He⁺ in a spherical cavity with a Neumann wall: local-energy bounds

In atomic units, H = −½∇² − 2/r acts in the 3D continuum region r < 2, with ∂ψ/∂r = 0 at r = 2. Bound E, the lowest level with ℓ = 0, from both sides. Levels are counted within that sector.

Bounds are rounded outwards (lower ones down, upper ones up). Gaps come from the printed numbers.

Put r = 2x and write the radial function as f(x). On 0 < x < 1,
  Hf = [−x f″ − 2f′ − 8f]/(8x).
The boundary condition is f′(1) = 0. If f > 0 inside, E lies between the extremes of the local energy e = Hf/f (Barta). For e to stay finite, f needs f′(0) = −4f(0) (the cusp).

For f = a₀ + a₁x + a₂x² that means 4a₀ + a₁ = 0 and a₁ + 2a₂ = 0, so f = 1 − 4x + 2x². It has a zero between 0 and 1/2, since f(1/2) = −1/2, and gives no bound.

Degree 6 allows:
  f = 16 − 64x + 126x² − 148x³ + 107x⁴ − 44x⁵ + 8x⁶,
  f′ = −64 + 252x − 444x² + 428x³ − 220x⁴ + 48x⁵,
  f″ = 252 − 888x + 1284x² − 880x³ + 240x⁴,
  8x·Hf = −244x + 768x² − 956x³ + 464x⁴ + 16x⁵ − 64x⁶,
  e = (−61 + 192x − 239x² + 116x³ + 4x⁴ − 16x⁵)/(32 − 128x + 252x² − 296x³ + 214x⁴ − 88x⁵ + 16x⁶).
Expand both polynomials in x^j(1 − x)^(6 − j):
j | numerator | denominator | ratio
0 | −61 | 32 | −1.906
1 | −174 | 64 | −2.719
2 | −194 | 92 | −2.109
3 | −140 | 72 | −1.944
4 | −77 | 38 | −2.026
5 | −22 | 12 | −1.833
6 | −4 | 2 | −2.000
The denominators are positive, so f has no other zero and e is a weighted mean of the ratios. Rows 1 and 5 prove −2.719 ≤ E ≤ −1.833. Subdivision sharpens that to −2.223 ≤ E ≤ −1.906, with e least near x = 0.34.

Degree 7 does better:
  f = 18 − 72x + 145x² − 187x³ + 166x⁴ − 99x⁵ + 36x⁶ − 6x⁷,
  f′ = −72 + 290x − 561x² + 664x³ − 495x⁴ + 216x⁵ − 42x⁶,
  f″ = 290 − 1122x + 1992x² − 1980x³ + 1080x⁴ − 252x⁵,
  8x·Hf = −294x + 1084x² − 1824x³ + 1642x⁴ − 720x⁵ + 48x⁶ + 48x⁷,
  e = (−147 + 542x − 912x² + 821x³ − 360x⁴ + 24x⁵ + 24x⁶)/(72 − 288x + 580x² − 748x³ + 664x⁴ − 396x⁵ + 144x⁶ − 24x⁷).
Expand both polynomials in x^j(1 − x)^(7 − j):
j | numerator | denominator | ratio
0 | −147 | 72 | −2.042
1 | −487 | 216 | −2.255
2 | −747 | 364 | −2.052
3 | −754 | 352 | −2.142
4 | −501 | 232 | −2.159
5 | −207 | 100 | −2.070
6 | −61 | 28 | −2.179
7 | −8 | 4 | −2.000
Rows 1 and 7 prove −2.255 ≤ E ≤ −2.000. Subdivision sharpens that to −2.133 ≤ E ≤ −2.000, with e least near x = 0.34.

The next level in the sector is Δ ≈ 1.62 higher. Polynomials fitted to flatten e about a numerical solution's energy, checked exactly, give:
degree | lower | upper | gap/Δ | seconds
4 | −2.8 | −1.2 | 0.99 | 0.006
6 | −2.153 | −2.073 | 0.049 | 0.009
8 | −2.1182 | −2.1162 | 0.0012 | 0.01
10 | −2.117223 | −2.117197 | 1.6e-5 | 0.02
13 | −2.117209853 | −2.117209833 | 1.2e-8 | 0.03

At E ≈ −2.117 the eigenfunction's series begins 1 − 4x + 8.16x² − 11.1x³ + 11.3x⁴ − 9.28x⁵, and f/18 begins 1 − 4x + 8.06x² − 10.4x³ + 9.22x⁴ − 5.5x⁵. The printed f of degree 7 has ⟨r⟩ ≈ 0.8760, against 0.8693 for the eigenfunction (both uncertified). Its bounds are 0.082 Δ apart, while its mean energy is only 8.3e-5 Δ above E (from unrounded values).

Local-energy bounds on the same level as the outer wall moves:
outer wall's r | lower | upper
1.4 | −2.5511 | −2.5510
1.8 | −2.2051 | −2.2050
2 | −2.1173 | −2.1172
2.6 | −2.0177 | −2.0176
Enlarging the cavity from 1.4 to 1.8 raises the level, which couldn't happen with ψ = 0 on that wall.